The best order of 6 unequal ions in a linear harmonic trap

6 classical particles move on the x axis: 4 of kind A (charge q = 1, trap energy x²), 1 of kind B (charge q = 2, trap energy 0.5x²) and 1 of kind C (charge q = 4, trap energy 2x²). A pair at distance r adds qq′/r. Find the order in the ground state, and enclose its energy E₀.

Bounds, including the cost of other orders, are rounded outwards (lower ones down, upper ones up), and the closest rival's energy down and its slack up. Percentages come from the printed bounds.

Clusters first. Write each trap energy as kx²/2. The k total 13, so Lagrange's identity bounds the trap energy below by Σ_pairs kk′r²/26, and each pair can be minimized alone.
pair | number | energy | best r | minimum
AA | 6 | (2/13)r² + 1/r | 1.481 | 1.0127
AB | 4 | (1/13)r² + 2/r | 2.351 | 1.2759
AC | 4 | (4/13)r² + 4/r | 1.866 | 3.2150
BC | 1 | (2/13)r² + 8/r | 2.962 | 4.0506
So E₀ ≥ 28.09. The sum of a triple's three such pair energies has the minimum (certified as below) AAA 3.390 (×4), AAB 3.769 (×6), AAC 8.030 (×6), BAC 8.770 (×4). Each pair lies in 4 triples, and dividing the total by 4 gives E₀ ≥ 29.85. The 15 clusters of 4, divided by 6, give 31.19. The 6 clusters of 5, divided by 4, give 32.28.

In a fixed order each pair energy is convex in x′ − x, so it lies above its tangent at trial positions, a constant force qq′/r². The particles then decouple. With G the net force on one from the others, minimizing kx²/2 − Gx gives E ≥ E_trial − Σ (kx − G)²/(2k) for that whole order. Take BAAAAC at −2.67, −1.36, −0.73, −0.15, 0.45, 1.56. For each later particle, a row gives the distance, the pair energy and the force on that particle.
B₁ | 1.31, 1.5267, 1.1654 | 1.94, 1.0309, 0.5314 | 2.52, 0.7937, 0.3149 | 3.12, 0.641, 0.2055 | 4.23, 1.8913, 0.4471
A₂ | 0.63, 1.5873, 2.5195 | 1.21, 0.8264, 0.683 | 1.81, 0.5525, 0.3052 | 2.92, 1.3699, 0.4691
A₃ | 0.58, 1.7241, 2.9727 | 1.18, 0.8475, 0.7182 | 2.29, 1.7467, 0.7628
A₄ | 0.6, 1.6667, 2.7778 | 1.71, 2.3392, 1.3679
A₅ | 1.11, 3.6036, 3.2465
particle | G | kx | slack
B₁ | −2.6643 | −2.67 | 1.6×10⁻⁵
A₂ | −2.8114 | −2.72 | 0.0021
A₃ | −1.4028 | −1.46 | 0.00082
A₄ | −0.1751 | −0.3 | 0.0039
A₅ | 0.7602 | 0.9 | 0.0049
C₆ | 6.2934 | 6.24 | 0.00036
The rows' pair energies sum to 5.8836 + 4.3361 + 4.3183 + 4.0059 + 3.6036, and the trap adds 11.0392. The minimum for BAAAAC is therefore in [33.174, 33.187].

trial for BAAAAC | lower | upper | gap/E₀
equal spacing 0.8 from −2.5, matched to the equilibrium | 18 | 35 | 51%
equilibrium rounded to 0.1 | 31.7 | 33.3 | 4.8%
equilibrium rounded to 0.01 | 33.174 | 33.187 | 0.039%
equilibrium rounded to 0.001 | 33.185622 | 33.185640 | 5.4×10⁻⁵%
Measured from the final upper bound, the cluster bounds leave 15%, 10%, 6.0% and 2.7%.

The closest rival, ACAAAB, taken at −2, −0.9, 0.2, 0.8, 1.4, 2.7, has the unbalanced forces 0.183, 0.842, −0.68, −0.642, 0.331, 0.065, so it can't go below its energy less its slack, 34.581 − 0.346 = 34.235. Certifying all 15 orders (up to reflection) at their equilibria, in interval arithmetic, took 0.03 s.
rank | order | spacings | E, at least
1 | BAAAAC | 1.31, 0.64, 0.58, 0.59, 1.12 | 33.185637
2 | ACAAAB | 1.09, 1.02, 0.60, 0.64, 1.31 | 34.53
3 | AAAACB | 0.68, 0.59, 0.58, 1.04, 1.86 | 34.55
4 | AACAAB | 0.69, 1.00, 1.00, 0.66, 1.33 | 35.15
5 | AAACAB | 0.68, 0.61, 0.99, 1.06, 1.36 | 35.15
6 | ABAAAC | 0.75, 0.85, 0.58, 0.59, 1.11 | 36.62
7 | ABAACA | 0.75, 0.86, 0.60, 1.01, 1.08 | 38.04
8 | AABAAC | 0.64, 0.69, 0.75, 0.59, 1.10 | 38.22
9 | AAAABC | 0.66, 0.57, 0.55, 0.74, 1.25 | 38.60
10 | AACABA | 0.68, 0.98, 1.01, 0.89, 0.75 | 38.77
11 | AAABAC | 0.65, 0.57, 0.69, 0.73, 1.10 | 38.82
12 | AAACBA | 0.67, 0.60, 0.97, 1.33, 0.74 | 38.95
13 | AABACA | 0.64, 0.69, 0.77, 1.01, 1.07 | 39.72
14 | AAABCA | 0.65, 0.57, 0.69, 1.19, 1.05 | 40.46
15 | AABCAA | 0.64, 0.69, 1.21, 0.97, 0.68 | 40.59
The first equilibrium's energy is at most 33.185638. So 33.185637 ≤ E₀ ≤ 33.185638, and the ground state is BAAAAC. Any inequivalent order costs at least 1.3 more, about 3.9% of E₀.